Certifying the spin gap of an acyclic C₁₁H₁₃ anion in the Hubbard model

The neutral parent is C₁₁H₁₃, with the SMILES [CH2]C=CC(=CC=C)C(=C)C=C. Its 11 carbons, numbered in that order, have one π orbital each, and the 10 bonds are 1–2–…–7, 8–9, 10–11, 4–8 and 8–10. The Hamiltonian is H = −t Σ hᵢⱼ + U Σ nᵢ↑nᵢ↓, where hᵢⱼ = Σσ (c†ᵢσ cⱼσ + h.c.) hops along a bond. Here t = 1 and U = 1, so energies are in units of t.

For 12 π electrons in this finite lattice model, E(S) is the lowest energy with total spin S. Which spin lies lowest, and by how much?

Bounds are rounded outwards (lower ones down, upper ones up). Gaps and percentages come from the rounded numbers.

The Hückel levels are ±2.165, ±1.528, ±1.414, ±0.854, ±0.501 and 0, so 12 free electrons close a shell below a gap of 0.501. Atom by atom, the frontier orbitals are (0.50, 0, −0.50, 0, 0.50, 0, −0.50, 0, 0, 0, 0) at 0 and (0.28, −0.14, −0.21, 0.25, −0.21, −0.14, 0.28, 0.30, −0.60, 0.20, −0.40) at 0.501. The table has the first four of the six possible spins.

S | multiplets | free electrons | E(S) ≤ (Lanczos vector)
0 | 60,984 | −12.92 | −9.844
1 | 98,010 | −12.42 | −9.470
2 | 45,375 | −11.07 | −8.405
3 | 8,470 | −8.80 | −6.526

The trial states suggest Δ = E(1) − E(0) ≈ 0.374, but a positive lower bound on Δ needs a lower bound on E(1) above −9.844. We minimize ⟨H⟩ over moments for which ⟨A†B⟩ is a positive semidefinite matrix, and verify the dual solution in interval arithmetic. The sector enters as ⟨A†Z⟩ = 0 for Z = Σnᵢ − 12 and the total Sᶻ − S and S⁺, which annihilate a multiplet's top state. Moments are averaged over the symmetry (1↔7, 2↔6, 3↔5). Rung 0 draws A and B from 1, cᵢσ, nᵢ, nᵢ↑nᵢ↓, cᵢ↑cᵢ↓ and the spins Sᵢ, and each later rung adds a family, all together with adjoints, spin-rotated images and i ↔ j.

rung | added | moments | seconds | E(0) ≥ | E(1) ≥ | Δ ≥ | Δ ≤
0 | – | 251 and 457 | 0.5 | −11.923 | −11.422 | −1.578 | 2.453
1 | nᵢ↓cᵢ↑ on the 11 atoms | 350 and 655 | 0.8 | −10.046 | −9.668 | 0.176 | 0.576
2 | Sᶻᵢcⱼ↑ + S⁻ᵢcⱼ↓ on the 10 bonds | 652 and 1281 | 3.2 | −9.925 | −9.553 | 0.291 | 0.455
3 | Sᶻᵢcₖ↑ + S⁻ᵢcₖ↓ on the 11 pairs i, k two bonds apart | 1159 and 2411 | 14 | −9.880 | −9.525 | 0.319 | 0.410
4 | c†ᵢσ cⱼσ′ and cᵢσ cⱼσ′ on the 10 bonds | 1449 and 3177 | 27 | −9.877 | −9.519 | 0.325 | 0.407
5 | c†ⱼ↓cᵢ↑cᵢ↓ on the 10 bonds | 2009 and 4345 | 58 | −9.867 | −9.500 | 0.344 | 0.397

Rung 1 is the first to prove Δ > 0, and the last bracket is 14% as wide as the expected gap. For the other spins, rung 1 without the condition on S⁺ gives E(S) ≥ −8.578 for all S ≥ 2. So the ground state is a singlet, and these bounds put every other spin at least 0.344 higher. The differences of each rung's two lower bounds, 0.378, 0.372, 0.355, 0.358 and 0.367 from rung 1 on, are only estimates. At rung 2, a rotation-invariant mixture with only ⟨S²⟩ ≥ 2 has 652 moments and gives E(1) ≥ −9.925, a loss of 0.372. Keeping Sᶻ = 1 but dropping the condition on S⁺ gives −9.553, with no loss at these digits.

Some uncertified moments at rung 5, beside the symmetry-averaged trial states', are:

moment | S = 0, optimum | S = 0, trial | S = 1, optimum | S = 1, trial
⟨Sᶻ₁⟩ | 0.000 | 0.000 | 0.193 | 0.197
⟨Sᶻ₂⟩ | 0.000 | 0.000 | −0.011 | −0.016
⟨Sᶻ₃⟩ | 0.000 | 0.000 | 0.155 | 0.161
⟨Sᶻ₄⟩ | 0.000 | 0.000 | 0.028 | 0.024
⟨Sᶻ₈⟩ | 0.000 | 0.000 | 0.020 | 0.019
⟨Sᶻ₉⟩ | 0.000 | 0.000 | 0.207 | 0.210
⟨Sᶻ₁₀⟩ | 0.000 | 0.000 | 0.009 | 0.007
⟨Sᶻ₁₁⟩ | 0.000 | 0.000 | 0.061 | 0.058
⟨h₁₂⟩ | 1.570 | 1.581 | 1.462 | 1.475
⟨h₂₃⟩ | 1.109 | 1.103 | 1.185 | 1.181
⟨h₃₄⟩ | 1.184 | 1.190 | 1.063 | 1.062
⟨h₄₈⟩ | 0.772 | 0.756 | 0.926 | 0.930
⟨h₈₉⟩ | 1.589 | 1.610 | 1.279 | 1.284
⟨h₈,₁₀⟩ | 0.821 | 0.812 | 0.921 | 0.904
⟨h₁₀,₁₁⟩ | 1.761 | 1.768 | 1.644 | 1.662
electrons per orbital at −0.501 | 1.959 | 1.962 | 1.954 | 1.975
electrons per orbital at 0.000 | 1.940 | 1.971 | 1.020 | 1.002
electrons per orbital at 0.501 | 0.084 | 0.050 | 0.978 | 1.000
electrons per orbital at 0.854 | 0.030 | 0.032 | 0.063 | 0.038

For other values of U the first rungs give these lower bounds on Δ.

U | E(0) ≤ | E(1) ≤ | difference | rung 1 | rung 2 | rung 3
2 | −7.207 | −6.920 | 0.287 | −0.262 | 0.050 | 0.119
4 | −3.000 | −2.826 | 0.174 | −0.911 | −0.319 | −0.198
8 | 3.060 | 3.138 | 0.078 | −1.416 | −0.595 | −0.431
16 | 12.395 | 12.424 | 0.029 | −1.599 | −0.673 | −0.492